Ground-state phase diagram of the 4-state Potts model on the honeycomb lattice

The infinite honeycomb lattice consists of the integer points (x, y) with x − y not divisible by 3, with metric R² = x² + xy + y². Each site has one of 4 colours s, and H = Σ J δ(sᵢ, sⱼ), counting each pair once, with couplings labelled by symmetry class.

class | R² | example | pairs per site
1 | 1 | (1,0) to (0,1) | 3/2
2 | 3 | (2,0) to (0,1) | 3

Bound the ground-state energy per site, E₀, for all real J₁ and J₂.

With spatial averages P = ⟨δ(sᵢ, sⱼ)⟩, the energy per site is E = (3/2)J₁P₁ + 3J₂P₂. An inequality that holds in every state of a small cluster can be averaged over all the cluster's symmetry images. That makes it a linear constraint on these moments in any configuration, periodic or not. Below, a, b, c, … are the values on a cluster's sites, in order, and brackets give the classes of their pairs.

On the triangle a (1,0), b (2,0), c (0,1) [ab, ac in class 1; bc in 2], weights −1, 1, 1 give ⟨Σ N²⟩ = 3 − 4P₁ + 2P₂ ≥ 1, or L₁ = 1 − 2P₁ + P₂ ≥ 0. Here N is the total weight of the sites of one colour, and 4 integers with a given sum have the least Σ N² when as equal as possible.
On the centred triangle a (1,−1), b (1,0), c (2,0), d (0,1) [ab, bc, bd in 1; ac, ad, cd in 2], weights 1, −1, 1, 1 give ⟨Σ N²⟩ = 4 − 6P₁ + 6P₂ ≥ 1+1, or L₂ = 1 − 3P₁ + 3P₂ ≥ 0.

These, with the obvious P₁ ≥ 0, P₂ ≥ 0 and 1 − P₂ ≥ 0, enclose a polygon with 5 vertices. As E is linear, its least value at a vertex bounds E₀ from below.

vertex | k with Lₖ = 0 | P₁ | P₂ | E
I | 1 | 1 | 1 | (3J₁ + 6J₂)/2
II | – | 0 | 1 | 3J₂
III | 1, 2 | 2/3 | 1/3 | J₁ + J₂
IV | 2 | 1/3 | 0 | J₁/2
V | – | 0 | 0 | 0

Periodic structures realize these:
I: colour 1 everywhere.
II: colour 1 where x − y ≡ 1 mod 3; otherwise colour 2 (2-site cell).
III: colour 1 where x − y ≡ 1, 2 mod 6; otherwise colour 2 (4-site cell).
IV: colour 1 at (1,0), (0,1); colour 2 at (2,0), (2,1); otherwise colour 3, with periods (3,0), (0,3) (6-site √3×√3 cell).
V: colour 1 at (0,1), (2,1); colour 2 at (1,0), (1,2); colour 3 at (2,0), (0,2); otherwise colour 4, with periods (2,2), (−2,4) (8-site 2×2 cell).

As all 5 are realized, the bound is always exact. A realized vertex is a ground state wherever no adjacent vertex (in brackets) is lower:
I: J₁ ≤ 0 (II), J₁ + 4J₂ ≤ 0 (III).
II: J₁ ≥ 0 (I), J₂ ≤ 0 (V).
III: J₁ + 4J₂ ≥ 0 (I), J₁ + 2J₂ ≤ 0 (IV).
IV: J₁ + 2J₂ ≥ 0 (III), J₁ ≤ 0 (V).
V: J₂ ≥ 0 (II), J₁ ≥ 0 (IV).

The last table starts from the box in which each moment has its own range, and admits the Lₖ by cluster size. It counts the region's vertices and those that a structure realizes. The searches whose results were kept took under 0.01 s, with candidate clusters and inequalities already listed.

inequalities | vertices | realized | relative area
none | 4 | 3 | 1.38
up to 3 sites | 4 | 3 | 1.04
up to 4 sites | 5 | 5 | 1.00